Carrying a lower bound's operators from one geometry to the next: 3 electrons in 3 orbitals of the radical [CH2]OCC with its C1–O bond stretched to 3.55 Å

The radical C₃H₇O (SMILES [CH2]OCC, with its heavy atoms numbered from the left), with its C1–O bond stretched from 1.36 to 3.55 Å. We keep 3 electrons in 3 localized ROHF/6-31G orbitals of the doublet, and freeze the other 30. Filled in the mean field: 1 = sp(C1). Half filled: 2 = p(O). Empty: 3 = p(C1).

Let a_p and b_p remove an up and a down electron from orbital p, and E_pq = a_p†a_q + b_p†b_q. Then H = Σ h_pq E_pq + ½ Σ (pq|rs) (E_pq E_rs − δ_qr E_ps) is defined by these rounded integrals, with h_pq = h_qp and (pq|rs) = (qp|rs) = (rs|pq). Any others are set to zero. That can drop small repulsion integrals, apart from their mean field, which we add to h. With that and the rounding, this H is only a model of the active space. Energies are in millihartree.
h11 = −1196, h22 = −916, h33 = −1032, h12 = −1, h13 = −8, h23 = 4
(11|11) = 640, (11|22) = 171, (11|33) = 533, (22|22) = 777, (22|33) = 149, (33|33) = 609
(13|13) = 61
(11|12) = 16, (11|23) = −2, (22|12) = −15, (22|13) = 8, (22|23) = 6, (33|12) = 14, (33|23) = −2
(13|23) = 2

E₀ is the lowest energy of this finite-basis H for N↑ = 2 up and N↓ = 1 down electrons. Write u_p = a_p†a_p and d_p = b_p†b_p for the occupations. ⟨H⟩ is linear in the moments, the expectation values of normal-ordered products, which make up the reduced density matrices (RDMs). As H is real, we can take the state to be real, so that a product and its adjoint have the same moment. Minimizing ⟨H⟩ over all values of the moments that meet a chosen set of necessary conditions is a semidefinite program, and gives a lower bound (the variational 2-RDM method, or bootstrap).

The N-representability conditions that we impose are:
- Sum rules: ⟨(N↑ − 2)X⟩ = ⟨(N↓ − 1)X⟩ = 0, where X is 1, a_p†a_q or b_p†b_q.
- Box bounds: a product of occupations has a moment between 0 and 1, and any other moment is within ±0.5.
- ⟨A†A⟩ ≥ 0 for each single operator A that is a product of one or two creators or annihilators.
- The square O†O has ⟨O†O⟩ ≥ 0 for every real combination O of the operators in a chosen basis, so that their moment matrix ⟨A†B⟩ is positive semidefinite. It has a block for each way of changing N↑ and N↓: a†a (with b†b and 1), a†b, b†a, aa, ba, bb, a†a†, a†b†, b†b†, a, b, a† and b†. Complete blocks give the P (pair), Q (hole pair) and G (particle–hole) conditions.

This H is small enough to diagonalize, so we do that first. To make a trial state, we take the main kets of the exact lowest state, and optimize and round their amplitudes. This trial state, which we don't normalize, gives an upper bound. In its kets, pq creates the singlet pair a_p†b_q† + a_q†b_p†, pp creates a_p†b_p†, and a lone p creates a_p†.
ψ = 100|12 3⟩ + 49|13 2⟩ − 8|11 3⟩ + 3|22 1⟩
Its energy is U ≈ −2354.405. The orbitals hold 1.00, 1.00 and 1.00 electrons. By the gap we mean U minus the lower bound, and by a gain or loss a rise or fall of the lower bound. We also solve with complete blocks beforehand, and use that bound and E₀ to judge our progress and decide when to stop.

We start with these operators in the basis:
Complete blocks: aa, bb, a†a†, a†b†
The bound is then −2371.42.

At each step we look for single operators or small groups that would rule out the current minimizer, and shortlist them, mainly by cheap estimates that use ψ. We try each candidate by solving again, and keep the one that raises the bound most per operator. Those that we show or work through are picked afterwards: the winner, and a sample that favours large gains and violations. Choices are made before rounding, and ties or very near ties are broken arbitrarily. Gains, losses and computed bounds follow from the rounded gaps, so a very small gain or loss shows as zero. Moments, matrix entries, weights and other diagnostics are each rounded from unrounded values, so they can disagree in the last digits, or show as zero when small. Numbers are computed in floating point unless they are called proved. Proved bounds are rounded outwards, and the windows between them come from the printed numbers, as do percentages. By the minimizer we mean the optimal moments, taken near their analytic centre if they aren't unique.

In tables, O combines the new operators, and perhaps some already in the basis, so that its square has a negative average at the minimizer.

Steps 1 and 2, showing only what we keep:
step | gap | add | O | ⟨O†O⟩ | in ψ | gain
1 | 17.01 | b3a1, b1a3, b3a3 | b3a3 − 0.9 b1a3 − 0.4 b3a1 | −0.90 | 0.049 | 8.15
2 | 8.86 | b2a1 | b2a1 + b1a3 + 0.8 b3a1 | −0.70 | 0.68 | 4.06

The dual solution is a certificate: it writes ⟨H⟩ as the bound plus nonnegative terms, such as weighted squares. A term's slack is its value in ψ, so the slacks add up to the gap and show where the bound, or ψ, falls short. In a tight certificate, an operator's square can therefore have a large weight only if the operator nearly annihilates ψ. A certificate's split into squares isn't unique, so squares that we quote in different places can come from different splits. If a square averages to −v at the minimizer, forcing it up to zero should raise the bound by about kv²/2, where k is its stiffness. A new operator often gains more than that, since it allows other squares too. One extra solve gives the stiffness of every square: 1/k = gᵀ(∇²Φ)⁻¹g, where g is the gradient of that average with respect to the independent moments, and Φ = −μ Σ log det is the interior-point solver's barrier, summed over the blocks and scalar inequalities, at the central path's point with μ = gap/200.

Step 3. The gap is 4.80. We try 22 candidates, and show 9.
Slack in each block or other part of the certificate, leaving out any that rounds to zero: box bounds 0.05, single operators 0.18, ba 1.00, a†b† 3.57.
Terms with most slack, taking at most one from each block: the square of a3†b1† − 0.62 a2†b1† − 0.44 a1†b1† − 0.42 a3†b3† + … with weight 6.5 has 1.8; the square of b3a1 + 0.95 b1a3 + 0.52 b3a3 + 0.26 b2a1 with weight 20 has 1.0.
(a) The minimizer has ⟨u1b1†b2⟩ = −0.19 (−0.05 in ψ; coefficient 32 in ⟨H⟩, counting every term with this moment), ⟨a1†b2†b3a3⟩ = −0.06 (0.00 in ψ; coefficient 4 in ⟨H⟩), ⟨a1†b1†b3a3⟩ = −0.023 (0.000 in ψ; coefficient 122 in ⟨H⟩), ⟨u1d1⟩ = 0.09, ⟨u1d2⟩ = 0.53 and ⟨u3d3⟩ = 0.006. For O = b3a3 + 0.7 b1a1 + 0.3 b2a1,
⟨O†O⟩ = ⟨u3d3⟩ + 0.49⟨u1d1⟩ + 0.09⟨u1d2⟩ + 1.4⟨a1†b1†b3a3⟩ + 0.6⟨a1†b2†b3a3⟩ + 0.42⟨u1b1†b2⟩ = 0.006 + 0.044 + 0.048 − 0.032 − 0.036 − 0.080 = −0.050, against 0.040 in ψ.
Adding b1a1 would give the enlarged matrix the lowest eigenvalue −0.037, whose eigenvector's square has stiffness 140, which suggests a gain of 0.10. It gains 0.67.
(b) The minimizer has ⟨d2a2†a3⟩ = −0.26 (−0.02 in ψ; coefficient 12 in ⟨H⟩), ⟨u2d2⟩ = 0 and ⟨u3d2⟩ = 0.53. For O = b2a2 + 0.4 b2a3,
⟨O†O⟩ = ⟨u2d2⟩ + 0.16⟨u3d2⟩ + 0.8⟨d2a2†a3⟩ = 0.000 + 0.085 − 0.208 = −0.123, against 0.091 in ψ.
Adding b2a2 and b2a3 would give eigenvalue −0.14 and stiffness 240, so we expect 2.4. They gain 3.72, and separately they gain 0.63 and 0.47.
Gains from other candidates: a1†a2, a1†a3 and b1†b3 → 0.45; a1†b1 and a2†b3 → 0.84; a2†b1 and a3†b2 → 0.39; a2†b2 and a3†b2 → 1.87; b1a2 → 0.58; b1a2 and b2a2 → 1.69; b2a2 → 0.63.
We keep b2a2 and b2a3. To see why b2a2 and b2a3 go together, note that b2a2|22 1⟩ = −b2a3|12 3⟩. These kets have amplitudes 3 and 100 in ψ, so they cancel in b2a2 + 0.03 b2a3. Its square averages to 0 in ψ, against 0.00060 for b2a2 alone. The new certificate has b2a3 in the square of b2a2 + 0.38 b3a3 + 0.28 b3a1 + 0.27 b1a3 + 0.07 b2a3 + …, with weight 115, and its cross terms with b2a3 supply 4.4 of the coefficient 28 of ⟨u3b1†b2⟩ in ⟨H⟩.

Step 4. The gap is 1.081. We try 22 candidates, and show 9.
Terms with most slack: the square of a2†b2† + 0.48 a1†b1† + 0.28 a3†b1† + 0.24 a1†b3† + … with weight 71 has 0.42; the square of b3a1 + 0.98 b1a3 + 0.43 b2a2 + 0.12 b2a1 + … with weight 35 has 0.35.
(a) The minimizer has ⟨a2†b1†b3a3⟩ = 0.028 (0.000 in ψ; coefficient 4 in ⟨H⟩), ⟨d1⟩ = 0.188, ⟨d3⟩ = 0.157, ⟨u2d3⟩ = 0.157 and ⟨u3d1⟩ = 0.164. For O = a2†b3 + 0.7 a3†b1,
⟨O†O⟩ = [⟨d3⟩ − ⟨u2d3⟩] + 0.49[⟨d1⟩ − ⟨u3d1⟩] − 1.4⟨a2†b1†b3a3⟩ = 0.000 + 0.012 − 0.039 = −0.027, against 0 in ψ.
Adding a2†b3 and a3†b1 would give eigenvalue −0.018 and stiffness 93, so we expect 0.015. They gain 0.027.
(b) The minimizer has ⟨u2b2†b3⟩ = −0.11 (−0.01 in ψ; coefficient 12 in ⟨H⟩) and ⟨u2d2⟩ = 0.00. For O = b2a2 + 0.5 b3a2,
⟨O†O⟩ = ⟨u2d2⟩ + 0.25⟨u2d3⟩ + ⟨u2b2†b3⟩ = 0.000 + 0.039 − 0.110 = −0.071, against 0.031 in ψ.
Adding b3a2 would give eigenvalue −0.14 and stiffness 10, so we expect 0.10. It gains 0.922.
Gains from other candidates: a1†b1 and a2†b1 → 0.129; a1†b1 and a3†b2 → 0.063; a1†b2 and a1†b3 → 0.322; a1†b3 and a2†b1 → 0.032; a1†b3 and a2†b3 → 0.143; a2†b1, a2†b3 and a3†b3 → 0.350; b1a2 → 0.091.
We keep b3a2, which takes a pair from p(O) and p(C1).

With 7 operators added, the gap is 0.159. We stop here, and accept this gap against the 0.051 that complete blocks would leave. We try removing each operator in turn, and drop 10 that add little. We keep these, with a gap of 0.160:
Complete blocks: a†b†
Block ba: all but b1a1, b2a1 and b1a2

The sum-of-squares certificate for the conditions that we chose, rounded to rational numbers and verified in exact arithmetic, proves E₀ ≥ −2354.565. These are some of its main squares:
weight | operator | slack
545 | a2†b2† − 0.05 a2†b1† − 0.05 a1†b2† − 0.03 a3†b3† + … | 0.006
341 | b2a2 + 0.05 b3a3 + 0.04 b1a3 + 0.04 b3a1 + … | 0.0004
31 | b3a1 + 0.97 b1a3 + 0.05 b3a2 + 0.05 b2a3 | 0.001
30 | a3†b1† + 0.97 a1†b3† + 0.07 a3†b3† + … | 0.001
Note that a2†b2†|11 3⟩ = −a2†b1†|12 3⟩. These kets have amplitudes −8 and 100 in ψ, so they cancel in a2†b2† − 0.08 a2†b1†. Its square averages to 0 in ψ, against 0.0042 for a2†b2† alone.

With the trial state, we have proved −2354.565 ≤ E₀ ≤ −2354.404, a window of 0.161. Our earlier diagonalization gave E₀ ≈ −2354.455, so the lower bound is off by 0.110 and the upper by 0.051.

The next geometry: one C–O σ bond and one unpaired electron of the radical [CH2]OCC with its C1–O bond stretched to 2.90 Å. The orbitals are now 1 = σ(C1–O), 2 = sp(C1), 3 = σ*(C1–O). We number each geometry's orbitals to match the last as well as we can, by their names, integrals and mean-field density, and carry each operator over by those numbers. H now has these integrals:
h11 = −1109, h22 = −1063, h33 = −1030, h12 = −36, h13 = −24, h23 = −33
(11|11) = 471, (11|22) = 309, (11|33) = 399, (22|22) = 580, (22|33) = 433, (33|33) = 468
(12|12) = 38, (13|13) = 167, (23|23) = 41
(11|12) = −34, (11|13) = −95, (11|23) = 49, (22|12) = 70, (22|13) = 117, (22|23) = −35, (33|12) = 11, (33|13) = 42
(12|13) = 64, (12|23) = −5, (13|23) = −41

As before, we first diagonalize H, solve with complete blocks, and make a trial state:
ψ = 50|11 2⟩ − 24|33 2⟩ − 12|11 3⟩ + 12|22 3⟩ − 10|12 3⟩ − 7|33 1⟩ + 4|13 2⟩
Its energy is U ≈ −2330.112. The orbitals hold 1.52, 0.99 and 0.50 electrons, each rounded separately.

With the same 15 operators, the bound is −2407.3 and the gap is 77.2. This is what removing some of them would lose, for the last H and for this one:
operator | loss before | loss now
b2a2 | 5.61 | 4.4
b1a3 | 8.76 | 37.1
b3a3 | 9.94 | 20.8
a1†b1† | 74.6 | 885
a2†b3† | 0.005 | 95.5
a3†b2† | 0.005 | 92.3
a3†b3† | 65.0 | 206.8

Step 1. The gap is 77.2. We try 22 candidates, and show 11.
Terms with most slack: the square of a3†b3† − 0.98 a1†b2† − 0.65 a3†b2† + 0.42 a1†b1† + … with weight 45 has 34; the square of b1a3 − 0.61 b3a3 − 0.32 b2a3 − 0.25 b3a2 + … with weight 80 has 30.
(a) The minimizer has ⟨u3b1†b3⟩ = 0.14 (−0.11 in ψ; coefficient 84 in ⟨H⟩), ⟨u2b1†b2⟩ = 0.18 (−0.05 in ψ; coefficient 140 in ⟨H⟩), ⟨u2d1⟩ = 0.35 (0.72 in ψ), ⟨u2d2⟩ = 0.12, ⟨u3d1⟩ = 0.11, ⟨u3d3⟩ = 0.20, ⟨d1a2†a3⟩ = −0.10, ⟨a2†b2†b1a3⟩ = 0.01, ⟨a2†b1†b3a3⟩ = 0.18 and ⟨a2†b2†b3a3⟩ = −0.04. For O = b1a3 − b3a3 + 0.9 b1a2 − 0.9 b2a2,
⟨O†O⟩ = ⟨u3d1⟩ + ⟨u3d3⟩ + 0.81⟨u2d1⟩ + 0.81⟨u2d2⟩ − 2⟨u3b1†b3⟩ + 1.8⟨d1a2†a3⟩ − 1.8⟨a2†b2†b1a3⟩ − 1.8⟨a2†b1†b3a3⟩ + 1.8⟨a2†b2†b3a3⟩ − 1.62⟨u2b1†b2⟩ = 0.69 (diagonal) − 1.17 (cross terms) = −0.48, against 0.72 in ψ.
Adding b1a2 would give eigenvalue −0.20 and stiffness 290, so we expect 5.8. It gains 9.3.
(b) The minimizer has ⟨b1†b3⟩ = 0.41 (−0.06 in ψ; coefficient −48 in ⟨H⟩), ⟨d1⟩ = 0.42, ⟨d3⟩ = 0.28, ⟨u2d3⟩ = 0.28 and ⟨u2b1†b3⟩ = 0.25. For O = a2†b3 − 0.8 a2†b1,
⟨O†O⟩ = [⟨d3⟩ − ⟨u2d3⟩] + 0.64[⟨d1⟩ − ⟨u2d1⟩] − 1.6[⟨b1†b3⟩ − ⟨u2b1†b3⟩] = 0.00 + 0.04 − 0.26 = −0.22, against 0.074 in ψ.
Adding a2†b1 and a2†b3 would give eigenvalue −0.13 and stiffness 950, so we expect 8.0. They gain 7.0.
(c) The minimizer has ⟨u1b1†b3⟩ = 0.44 (0.03 in ψ; coefficient −190 in ⟨H⟩), ⟨u1d1⟩ = 0.37 and ⟨u1d3⟩ = 0.08. For O = b3a1 − 0.7 b1a1,
⟨O†O⟩ = ⟨u1d3⟩ + 0.49⟨u1d1⟩ − 1.4⟨u1b1†b3⟩ = 0.08 + 0.18 − 0.62 = −0.36, against 0.32 in ψ.
Adding b1a1 would give eigenvalue −0.42 and stiffness 1000, so we expect 88, except that a gain can't exceed the gap. It gains 64.7.
Gains from other candidates: a3†a1, d1 and b1†b3 → 16.2; a1†b1 and a3†b1 → 4.0; a1†b2 and a2†b3 → 0.9; a1†b2 and a3†b2 → 3.9; a2†b3 and a3†b1 → 2.0; a3†b1 and a3†b3 → 1.6; b2a1 → 3.3; b1†b2†, b1†b3† and b2†b3† → 4.2.
We keep b1a1, which takes a pair from σ(C1–O).

Step 2. The gap is 12.54. We try 22 candidates, and show 7.
Slack by part: single operators 0.5, ba 4.0, a†b† 8.0.
(a) The minimizer has ⟨a2†b1†b2a3⟩ = 0.20 (−0.13 in ψ; coefficient −10 in ⟨H⟩), ⟨u3b1†b2⟩ = 0.041 (−0.01 in ψ; coefficient 22 in ⟨H⟩), ⟨u1d1⟩ = 0.63, ⟨u2d1⟩ = 0.63, ⟨u3d1⟩ = 0.08, ⟨u3d2⟩ = 0.15, ⟨d1a1†a2⟩ = −0.02, ⟨d1a1†a3⟩ = 0.16, ⟨d1a2†a3⟩ = −0.21 and ⟨a1†b1†b2a3⟩ = −0.11. For O = b1a3 − 0.7 b2a3 + 0.5 b1a2 − 0.3 b1a1,
⟨O†O⟩ = ⟨u3d1⟩ + 0.49⟨u3d2⟩ + 0.25⟨u2d1⟩ + 0.09⟨u1d1⟩ − 1.4⟨u3b1†b2⟩ + ⟨d1a2†a3⟩ − 0.6⟨d1a1†a3⟩ − 0.7⟨a2†b1†b2a3⟩ + 0.42⟨a1†b1†b2a3⟩ − 0.3⟨d1a1†a2⟩ = 0.368 (diagonal) − 0.544 (cross terms) = −0.176, against 0.13 in ψ.
Adding b1a2 would give eigenvalue −0.17 and stiffness 230, so we expect 3.3. It gains 8.53.
(b) The minimizer has ⟨a1†b2†b3a3⟩ = 0.24 (0.00 in ψ; coefficient −82 in ⟨H⟩), ⟨u1d2⟩ = 0.14 and ⟨u3d3⟩ = 0.10. For O = b3a3 − 0.9 b2a1,
⟨O†O⟩ = ⟨u3d3⟩ + 0.81⟨u1d2⟩ − 1.8⟨a1†b2†b3a3⟩ = 0.10 + 0.11 − 0.43 = −0.22, against 0.19 in ψ.
Adding b2a1 would give eigenvalue −0.19 and stiffness 320, so we expect 5.8. It gains 6.34.
Gains from other candidates: a1†a3, b3†b1 and b3†b2 → 1.85; a1†a3 and b3†b2 → 0.63; a1†b2 and a2†b3 → 0.23; a1†b2 and a3†b3 → 0.74; a1†b3, a3†b1 and a3†b2 → 4.67.
We keep b1a2, which takes a pair from σ(C1–O) and sp(C1).

Step 3. The gap is 4.01. We try 23 candidates, and show 9.
Terms with most slack: the square of a1†b1† − 0.44 a1†b2† + 0.43 a3†b3† − 0.41 a1†b3† + … with weight 183 has 2.5; the square of a2†b3 with weight 49 has 0.6.
add | lowest eigenvector of the enlarged matrix | eigenvalue −v | eigenvector's square in ψ | k | kv²/2 | gain
u1, a1†a3, b3†b2 | 0.8 b3†b2 − 0.6 a1†a3 + 0.2 u1 | −0.048 | 0.11 | 180 | 0.21 | 0.21
a1†a3, a2†a3, b3†b2 | 0.8 b3†b2 − 0.6 a1†a3 − 0.3 a2†a3 | −0.021 | 0.11 | 260 | 0.06 | 0.06
a1†a3, b3†b2 | 0.8 b3†b2 − 0.6 a1†a3 | −0.010 | 0.12 | 230 | 0.01 | 0.01
a1†b2, a1†b3 | 0.9 a1†b2 − 0.5 a1†b3 | −0.027 | <0.0001 | 830 | 0.30 | 0.44
a1†b2, a1†b3, a3†b2 | 0.8 a3†b2 + 0.6 a1†b3 − 0.3 a1†b2 | −0.12 | 0.027 | 210 | 1.5 | 2.85
a1†b3, a2†b3 | a2†b3 + 0.3 a1†b3 | −0.014 | <0.0001 | 2700 | 0.26 | 0.50
a1†b3, a3†b2 | 0.8 a3†b2 + 0.6 a1†b3 | −0.11 | 0.047 | 170 | 1.0 | 2.40
a2†b3, a3†b1 | a2†b3 + 0.2 a3†b1 | −0.021 | 0.0012 | 2100 | 0.46 | 0.62
b2a1 | 0.6 b2a1 − 0.6 b3a3 + 0.4 b3a1 − 0.2 b1a1 + … | −0.11 | 0.010 | 250 | 1.5 | 3.30
We keep b2a1, which takes a pair from σ(C1–O) and sp(C1). The new certificate has b2a1 in the square of b3a3 + 0.51 b1a1 − 0.4 b2a3 − 0.39 b2a1 + …, with weight 71, and its cross terms with b2a1 supply −56 of the coefficient −82 of ⟨a1†b2†b3a3⟩ in ⟨H⟩.

With 3 operators added, the gap is 0.714. We stop here, and accept this gap against the 0.705 that complete blocks would leave. We try removing each operator in turn, but drop none.

The sum-of-squares certificate for the conditions that we chose, rounded to rational numbers and verified in exact arithmetic, proves E₀ ≥ −2330.826. These are some of its main squares:
weight | operator | slack
326 | a1†b1† − 0.59 a1†b3† − 0.5 a3†b1† + 0.27 a3†b3† + … | 0.01
118 | b3a3 + 0.67 b1a1 − 0.48 b1a3 − 0.28 b3a1 + … | 0.005
74 | a2†b2† + 0.43 a1†b2† + 0.34 a2†b1† + 0.33 a1†b3† + … | 0.03
56 | b2a3 + 0.62 b3a2 + 0.34 b1a1 − 0.33 b2a2 + … | 0.04
Note that a1†b1†|33 2⟩ = a3†b3†|11 2⟩. These kets have amplitudes −24 and 50 in ψ, so they cancel in a1†b1† + 0.48 a3†b3†. Its square averages to 0.039 in ψ, against 0.19 for a1†b1† alone.
Note that b3a3|33 2⟩ = b1a1|11 2⟩. These kets have amplitudes −24 and 50 in ψ, so they cancel in b3a3 + 0.48 b1a1. Its square averages to 0.022 in ψ, against 0.17 for b3a3 alone.
The operator b3a2 − 2.3 b2a2 takes an electron from the combination of orbitals φ3 − 2.3φ2 (where φ_p is orbital p), which holds only 0.04 down electrons. So its square averages to only 0.0078 in ψ, against 0.16 for b3a2 alone.

With the trial state, we have proved −2330.826 ≤ E₀ ≤ −2330.111, a window of 0.715. Our earlier diagonalization gave E₀ ≈ −2330.817, so the lower bound is off by 0.009 and the upper by 0.706.

The next geometry: one C–O σ bond and one unpaired electron of the radical [CH2]OCC with its C1–O bond stretched to 1.95 Å. The orbitals are now 1 = σ(C1–O), 2 = p(C1), 3 = σ*(C1–O). H now has these integrals:
h11 = −1499, h22 = −1159, h33 = −1138, h12 = 18, h13 = −19, h23 = 32
(11|11) = 591, (11|22) = 372, (11|33) = 534, (22|22) = 585, (22|33) = 457, (33|33) = 564
(12|12) = 20, (13|13) = 176, (23|23) = 31
(11|12) = 15, (11|13) = −87, (11|23) = −30, (22|12) = −32, (22|13) = 113, (22|23) = 6, (33|12) = 4, (33|13) = 2, (33|23) = −11
(12|13) = −29, (12|23) = 14, (13|23) = 20

As before, we first diagonalize H, solve with complete blocks, and make a trial state:
ψ = 50|11 2⟩ − 10|33 2⟩ − 3|12 3⟩ − 2|22 3⟩ + 2|33 1⟩
Its energy is U ≈ −2881.633, and its correlation energy, counted from the determinant of its most occupied natural orbitals, is 41. The orbitals hold 1.91, 1.00 and 0.09 electrons.

With the same 18 operators, the bound is −2881.791 and the gap is 0.158. This is what removing some of them would lose, for the last H and for this one:
operator | loss before | loss now
b3a1 | 34.7 | 1.189
b1a2 | 5.49 | 0.902
b1a3 | 34.1 | 0.854
b2a3 | 14.91 | 5.33
b3a3 | 21.13 | 16.67
a1†b1† | 286.9 | 122.2
a1†b3† | 147.9 | 30.9
a3†b3† | 57.2 | 20.68

We add nothing here, and accept this gap against the 0.158 that complete blocks would leave. We try removing each operator in turn, but drop none.

The sum-of-squares certificate for the conditions that we chose, rounded to rational numbers and verified in exact arithmetic, proves E₀ ≥ −2881.791. These are some of its main squares:
weight | operator | slack
456 | a1†b1† − 0.36 a1†b3† − 0.26 a3†b1† + 0.18 a3†b3† + … | 0.006
418 | b3a3 + 0.22 b1a1 − 0.17 b1a3 − 0.08 b3a1 + … | 0.036
179 | b2a3 + 0.32 b2a1 + 0.16 b3a2 + 0.09 b2a2 + … | 0.006
156 | a1†b3† − 0.26 a1†b2† + 0.19 a2†b2† − 0.12 a2†b1† + … | 0.004
Note that a1†b1†|33 2⟩ = a3†b3†|11 2⟩. These kets have amplitudes −10 and 50 in ψ, so they cancel in a1†b1† + 0.2 a3†b3†. Its square averages to 0.0015 in ψ, against 0.040 for a1†b1† alone.

With the trial state, we have proved −2881.791 ≤ E₀ ≤ −2881.633, a window of 0.158, or 0.39% of ψ's correlation energy. Our earlier diagonalization gave E₀ ≈ −2881.7909, so the lower bound is off by 0.0001 and the upper by 0.1579.

The next geometry: one C–O σ bond and one unpaired electron of the radical [CH2]OCC with its C1–O bond stretched to 1.60 Å. H now has these integrals:
h11 = −1876, h22 = −1221, h33 = −1158, h12 = 8, h13 = 7, h23 = 30
(11|11) = 706, (11|22) = 423, (11|33) = 625, (22|22) = 567, (22|33) = 478, (33|33) = 627
(12|12) = 20, (13|13) = 179, (23|23) = 32
(11|12) = 14, (11|13) = −90, (11|23) = −26, (22|12) = −22, (22|13) = 92, (33|12) = 8, (33|13) = −16, (33|23) = −11
(12|13) = −21, (12|23) = 17, (13|23) = 15

As before, we first diagonalize H, solve with complete blocks, and make a trial state:
ψ = 100|11 2⟩ − 12|33 2⟩ − 3|12 3⟩ − 2|22 3⟩ + 2|33 1⟩
Its energy is U ≈ −3464.417, and its correlation energy, counted from the determinant of its most occupied natural orbitals, is 24. The orbitals hold 1.97, 1.00 and 0.03 electrons.

With the same 18 operators, the bound is −3464.620 and the gap is 0.203. This is what removing some of them would lose, for the last H and for this one:
operator | loss before | loss now
b1a1 | 9.71 | 2.94
b2a1 | 1.127 | 0.472
b3a1 | 1.189 | 0.503
b2a3 | 5.33 | 3.22
a1†b1† | 122.2 | 33.4
a1†b2† | 2.180 | 0.862
a1†b3† | 30.9 | 2.160
a2†b3† | 1.712 | 0.530

We add nothing here, and accept this gap against the 0.128 that complete blocks would leave. We try removing each operator in turn, but drop none.

The sum-of-squares certificate for the conditions that we chose, rounded to rational numbers and verified in exact arithmetic, proves E₀ ≥ −3464.621. These are some of its main squares:
weight | operator | slack
817 | b3a3 + 0.13 b1a1 − 0.08 b1a3 + 0.04 b2a2 + … | 0.024
650 | a1†b1† − 0.23 a1†b3† − 0.14 a3†b1† + 0.12 a3†b3† + … | 0.014
336 | b2a3 + 0.21 b2a1 + 0.09 b3a2 + 0.04 b3a1 + … | 0.014
262 | a1†b3† − 0.13 a1†b2† + 0.08 a2†b2† − 0.06 a2†b3† + … | 0.014
Since b3a3 takes an electron from the nearly empty σ*(C1–O), it nearly annihilates ψ, and its square averages to only 0.015 there.

With the trial state, we have proved −3464.621 ≤ E₀ ≤ −3464.417, a window of 0.204, or 0.85% of ψ's correlation energy. Our earlier diagonalization gave E₀ ≈ −3464.546, so the lower bound is off by 0.075 and the upper by 0.129.

Here is a summary, with the gap that each H has if we give it the final basis, or complete blocks:
C1–O in Å | gap at first | added | dropped | kept | gap then | with the final basis | with complete blocks
3.55 | 17.01 | 7 | 10 | 15 | 0.160 | 0.051 | 0.051
2.9 | 77.2 | 3 | 0 | 18 | 0.714 | 0.714 | 0.705
1.95 | 0.158 | 0 | 0 | 18 | 0.158 | 0.158 | 0.158
1.6 | 0.203 | 0 | 0 | 18 | 0.203 | 0.203 | 0.128